Choosing moments to bound the energy of a seven-site cluster with 13 bonds in the attractive Hubbard model

The seven sites have one orbital each, and the 13 bonds are 1–2–…–7, 1–4, 1–6, 2–6, 3–5, 3–7, 4–7 and 5–7. The Hamiltonian is H = −t Σ hᵢⱼ + U Σ nᵢ↑nᵢ↓, where hᵢⱼ = Σσ (c†ᵢσ cⱼσ + h.c.) hops along a bond. Here t = −1 and U = −6, so energies are in units of |t|.

E₀ is the lowest energy of this finite lattice model with eight electrons. Which of nine families of constraints raise a lower bound on it most?

Bounds are rounded outwards (lower ones down, upper ones up), and in the table of candidates, shares between 1.5% and 2% are rounded down. Unless stated otherwise, gaps and percentages come from the printed numbers.

The one-electron levels are −2.242, −2, −1, 0, 0.185, 1.272 and 3.784, so eight free electrons close a shell below a gap of 0.185, at a total of −10.48. With the interaction, the best determinant found gives E₀ ≤ −27.166, and a Lanczos vector of spin 0 over 1225 determinants gives E₀ ≤ −28.521. Their difference, 1.355, serves as the correlation energy.

A ground state makes the matrix ⟨A†B⟩ positive semidefinite for A, B in any list of operators, and has ⟨A†(Σnᵢ − 8)⟩ = 0, so the least ⟨H⟩ under these conditions is a lower bound. The first list has 1, cᵢσ, nᵢ, nᵢ↑nᵢ↓, cᵢ↑cᵢ↓, the spins Sᵢ and their adjoints. Averaging over spin rotations and the four permutations of the sites that preserve H leaves 75 unknown moments, and the bound is −34.484, which up to rounding is the free value plus U for four pairs. No state has the optimal moments found. They make site 1 empty, single and double with probabilities p₀ = 0.421, p₁ = 0.000 and p₂ = 0.579, for which Cauchy–Schwarz limits √(⟨h₁₂⟩² + ⟨h₁₄⟩² + ⟨h₁₆⟩²) to √(8p₁)(√p₀ + √p₂) = 0.00, yet they have √(1.685² + 0.361² + 0.662²) = 1.85.

At site 1 the equations of motion are
  [c₁↑, H] = c₂↑ + c₄↑ + c₆↑ − 6n₁↓c₁↑,
  [n₁↓c₁↑, H] = −6n₁↓c₁↑ + (n₁↓c₂↑ − S⁻₁c₂↓ + c†₂↓c₁↑c₁↓) + (n₁↓c₄↑ − S⁻₁c₄↓ + c†₄↓c₁↑c₁↓) + (n₁↓c₆↑ − S⁻₁c₆↓ + c†₆↓c₁↑c₁↓).
They suggest some of these nine candidates, each taken together with adjoints, spin-rotated images and i ↔ j:
- Hubbard operators: nᵢ↓cᵢ↑ on the 7 sites
- bond hops: c†ᵢσ cⱼσ′ on the 13 bonds
- charge-dressed electrons: nᵢcⱼ↑ on the 13 bonds
- pair-dressed holes: c†ⱼ↓cᵢ↑cᵢ↓ on the 13 bonds
- electron triples: cᵢ↑cᵢ↓cⱼ↑ on the 13 bonds
- distant charge dressings: nᵢcₖ↑ on the 8 pairs i, k two bonds apart
- distant pairs: cᵢσ cₖσ′ on the 8 pairs i, k two bonds apart
- two-site density matrices: ρ ⪰ 0 on the 13 bonds
- stationarity conditions: ⟨[H, A†B]⟩ = 0, true of any eigenstate, for A and B of the form cᵢ↑ or nᵢ↓cᵢ↑

Each round tries every candidate left. The table gives the share of the remaining gap that it closes, and the best is kept. A row ends when its family is kept. Nothing tried in round 5 reaches 2%, so we stop there. Figures for sets whose bounds aren't printed use unrounded values.

candidate | round 1 | round 2 | round 3 | round 4 | round 5
Hubbard operators | 83%
bond hops | 69% | 1% | 4% | 0.1% | 0.2%
charge-dressed electrons | 0.1% | 41%
pair-dressed holes | 0% | 15% | 62%
electron triples | 0% | 0% | <0.1% | 3% | 1%
distant charge dressings | 0% | 9% | 29% | 27%
distant pairs | 0% | 0% | 0% | 0% | 0%
two-site density matrices | 49% | 1.7% | 0.3% | <0.1% | 0%
stationarity conditions | 0% | 0.5% | 1% | 0.4% | 0.3%

round | added | moments | largest block | seconds for the kept set | E₀ ≥ | gap/correlation energy
1 | Hubbard operators | 102 | 8 | 0.06 | −29.525 | 74%
2 | charge-dressed electrons | 260 | 19 | 0.1 | −29.118 | 44%
3 | pair-dressed holes | 511 | 30 | 0.3 | −28.748 | 17%
4 | distant charge dressings | 620 | 32 | 0.4 | −28.686 | 12%

The charge-dressed electrons work together with the Hubbard operators: they raise the bound by 0.005 in round 1, but by 0.407 in round 2. Once the Hubbard operators are in, the gain from bond hops falls from 4.127 to 0.007. Leaving one family out of the final set multiplies its gap by 1.54 (Hubbard operators), 4.3 (charge-dressed electrons), 2.6 (pair-dressed holes) and 1.38 (distant charge dressings).

Here are some uncertified moments of the optima found, beside the symmetry-averaged trial state's.

moment | round 1 | round 2 | round 4 | trial state
⟨n₁⟩ | 1.024 | 0.982 | 0.972 | 0.961
⟨n₃⟩ | 1.149 | 1.135 | 1.169 | 1.182
⟨n₅⟩ | 1.272 | 1.376 | 1.379 | 1.377
⟨n₆⟩ | 1.110 | 1.014 | 0.960 | 0.961
⟨n₁↑n₁↓⟩ | 0.447 | 0.423 | 0.420 | 0.417
⟨n₃↑n₃↓⟩ | 0.506 | 0.491 | 0.504 | 0.510
⟨n₅↑n₅↓⟩ | 0.562 | 0.604 | 0.604 | 0.600
⟨n₆↑n₆↓⟩ | 0.479 | 0.430 | 0.404 | 0.405
⟨h₁₂⟩ | −0.814 | −0.764 | −0.764 | −0.733
⟨h₁₄⟩ | −0.582 | −0.624 | −0.496 | −0.483
⟨h₁₆⟩ | −0.703 | −0.648 | −0.608 | −0.570
⟨h₃₄⟩ | −0.645 | −0.660 | −0.697 | −0.692
⟨h₃₅⟩ | −0.636 | −0.585 | −0.591 | −0.587
⟨h₅₆⟩ | −0.565 | −0.592 | −0.526 | −0.530
⟨h₅₇⟩ | −0.757 | −0.831 | −0.836 | −0.825

With the multipliers checked in interval arithmetic, the families kept give −28.686 ≤ E₀ ≤ −28.521. For other values of U, here is the bracket with the first list and Hubbard operators, and the share of it that one more family closes.

U | −8 | −2 | 1 | 2 | 4 | 8 | 16
E₀ ≤ | −35.622 | −15.745 | −8.277 | −6.319 | −2.956 | 2.482 | 11.575
E₀ ≥ | −36.668 | −16.232 | −8.562 | −6.901 | −3.962 | 1.034 | 10.006
bond hops | 0.4% | 3% | 25% | 10% | 9% | 17% | 14%
charge-dressed electrons | 45% | 38% | 25% | 18% | 16% | 20% | 29%
pair-dressed holes | 14% | 20% | 16% | 9% | 4% | 7% | 6%
electron triples | 0% | 0% | 0% | 0% | 0% | 0% | 1%
distant charge dressings | 8% | 14% | 9% | 7% | 7% | 8% | 7%
distant pairs | 0% | 0% | 0% | 0% | 0% | 0% | 0%
two-site density matrices | 3% | 1% | 4% | 4% | 9% | 25% | 42%
stationarity conditions | 0.5% | 0.1% | 0.3% | 0.3% | 1% | 2% | 1%